The ground-state spin of Mn₁₂ as a Möbius ladder with 6 rungs

All 12 sites are Mn²⁺ (s = 5/2). H = Σ J Sᵢ·Sⱼ over 18 bonds (model values, cm⁻¹):
J = 3 on 1–2, 1–12, 2–3, 3–4, 4–5, 5–6, 6–7, 7–8, 8–9, 9–10, 10–11, 11–12
J = 1 on 1–7, 2–8, 3–9, 4–10, 5–11, 6–12
Without diagonalizing, which total spin from 0 to 30 has the least energy E(S)? M is the total Sᶻ.

Bounds, including those in the coupled state's steps, are rounded outwards (lower ones down, upper ones up). Differences and the percentage come from the printed bounds.

Lieb–Mattis fails on the loop 1–2–3–4–5–6–7–1, with its 7 antiferromagnetic bonds. A best collinear state turns 2, 4, 6, 7, 9, 11 down and frustrates 1–12, 6–7, for an energy −262.5 + 2×37.5 = −187.5 and |M| = 0.

S(A) sums the spins on the sites A, and a ⊗ b → c gives the sizes of two spins and of their sum. In a coupled state Sᵢ acts as gᵢS(A) (projection theorem), with g = 1 at first. Joining A to B adds the energy K times the product S(A)·S(B), where K = Σ J gᵢgⱼ over the bonds between them:
  Align S(1,6) to 5: g = 1/2.
  Align S(2,9) to 5: g = 1/2.
  Align S(3,10) to 5: g = 1/2.
  Align S(5,12) to 5: g = 1/2.
  S(3,10) with S₄, 5 ⊗ 5/2 → 5/2: product (8.75 − 30 − 8.75)/2 = −15, K = 3×(1/2) + 1×(1/2) = 2, energy −30; g scales by (30 − 15)/8.75 = 12/7 and −5/7.
  S(5,12) with S₁₁, 5 ⊗ 5/2 → 5/2: product (8.75 − 30 − 8.75)/2 = −15, K = 1×(1/2) + 3×(1/2) = 2, energy −30; g scales by (30 − 15)/8.75 = 12/7 and −5/7.
  S(1,6) with S(5,11,12), 5 ⊗ 5/2 → 5/2: product (8.75 − 30 − 8.75)/2 = −15, K = 2×3×(1/2)×(6/7) + 1×(1/2)×(6/7) = 3, energy −45; g scales by (30 − 15)/8.75 = 12/7 and −5/7.
  S(1,5,6,11,12) with S₈, 5/2 ⊗ 5/2 → 5: product (30 − 8.75 − 8.75)/2 = 6.25, K = 0, energy 0; g scales by 1/2 and 1/2.
  S(1,5,6,8,11,12) with S₇, 5 ⊗ 5/2 → 5/2: product (8.75 − 30 − 8.75)/2 = −15, K = 1×(3/7) + 3×(3/7) + 3×(1/2) = 45/14, energy −675/14; g scales by (30 − 15)/8.75 = 12/7 and −5/7.
  S(1,5,6,7,8,11,12) with S(3,4,10), 5/2 ⊗ 5/2 → 5: product (30 − 8.75 − 8.75)/2 = 6.25, K = 3×(−5/7)×(−180/343) + 3×(150/343)×(6/7) = 5400/2401, energy < 14.057; g scales by 1/2 and 1/2.
  S(1,3…8,10,11,12) with S(2,9), 5 ⊗ 5 → 0: product (0 − 30 − 30)/2 = −30, K = 3×(18/49)×(1/2) + 3×3×(3/7)×(1/2) + 2×1×(3/7)×(1/2) = 285/98, energy −4275/49.
So min E ≤ −2×30 − 45 − 675/14 + 14.057 − 4275/49 < −226.40, with S = 0. A matrix-product state certifies E(0) ≤ −265.94. Any sector with a lower bound above that is out.

Split H − 14M into solvable pieces and their symmetry images, whose minima add up to a lower bound. M′ is a piece's own M:
  2.5 S₁·S₂ − 5M′ is least at 5/2 ⊗ 5/2 → 1: 2.5×(−7.75) − 5×1 = −24.375 [12 images]
  0.5 S(1,6)·S(7,12) − 2M′ is least at 5 ⊗ 5 → 3: 0.5×(−24) − 2×3 = −18 [6 images]
Bonds in several pieces get their full J: 2.5 + 0.5 = 3 on 1–2; 2×0.5 = 1 on 1–7 (and bonds equivalent by symmetry). The pieces' fields total 2×5 + 2×2 = 14 on every site. The sum is −12×24.375 − 6×18 = −400.5, so at M = S, E(S) ≥ −400.5 + 14S. That reaches −265.94 at S ≈ 9.61, and excludes S ≥ 10.

A moment bound minimizes ⟨H⟩ requiring only ⟨O†O⟩ ≥ 0 for spin polynomials O of a given degree (at degree 3, scalars and vectors on connected sites), and that S² acts as S(S+1) in the moments used. Optimality adds two facts about a sector's lowest state: ⟨[H, Sᵢ·Sⱼ×Sₖ]⟩ = 0, and ⟨[O, [H, O]]⟩ ≥ 0 for O = Σ c Sᵢ·Sⱼ. Certified bounds on E(S) (costs are for S = 0), with a dash where one wasn't run:
S | multiplets | degree 1 (6 moments, <0.1 s) ≥ | degree 2 (126, <0.1 s) ≥ | + optimality (126, 0.1 s) ≥ | + degree 3 (546, 0.6 s) ≥ | trial ≤
0 | 1,949,156 | −325.30 | −269.31 | −268.38 | −266.45 | −265.94
1 | 5,696,691 | −324.20 | −268.30 | −267.32 | −265.40 | −264.28
2 | 9,010,561 | −322.00 | −266.17 | −265.17 | – | –
3 | 1.2×10⁷ | −318.70 | −262.93 | – | – | –
4 | 1.3×10⁷ | −314.31 | −258.56 | – | – | –
5 | 1.4×10⁷ | −308.81 | −253.04 | – | – | –
6 | 1.5×10⁷ | −302.21 | −246.35 | – | – | –
7 | 1.4×10⁷ | −294.51 | −238.49 | – | – | –
8 | 1.3×10⁷ | −285.71 | −229.44 | – | – | –
9 | 1.1×10⁷ | −275.82 | −219.19 | – | – | –
The spins not listed are already excluded.

Degree 1 removes none; degree 2 removes S = 3 to 9; optimality removes S = 2; degree 3 removes S = 1. E(0) is enclosed to 0.51 cm⁻¹ (0.19% of 265.94). So the ground state has S = 0, as the collinear state suggests. The lowest level of another spin lies between −265.4 + 265.94 = 0.54 and −264.28 + 266.45 = 2.17 cm⁻¹ higher.

Uncertified, symmetrized ⟨Sᵢ·Sⱼ⟩ at S = 0 in the last relaxation (trial state in brackets), for one bond of each symmetry class: −6.39 (−6.37) on 1–2, −6.05 (−6.10) on 1–7.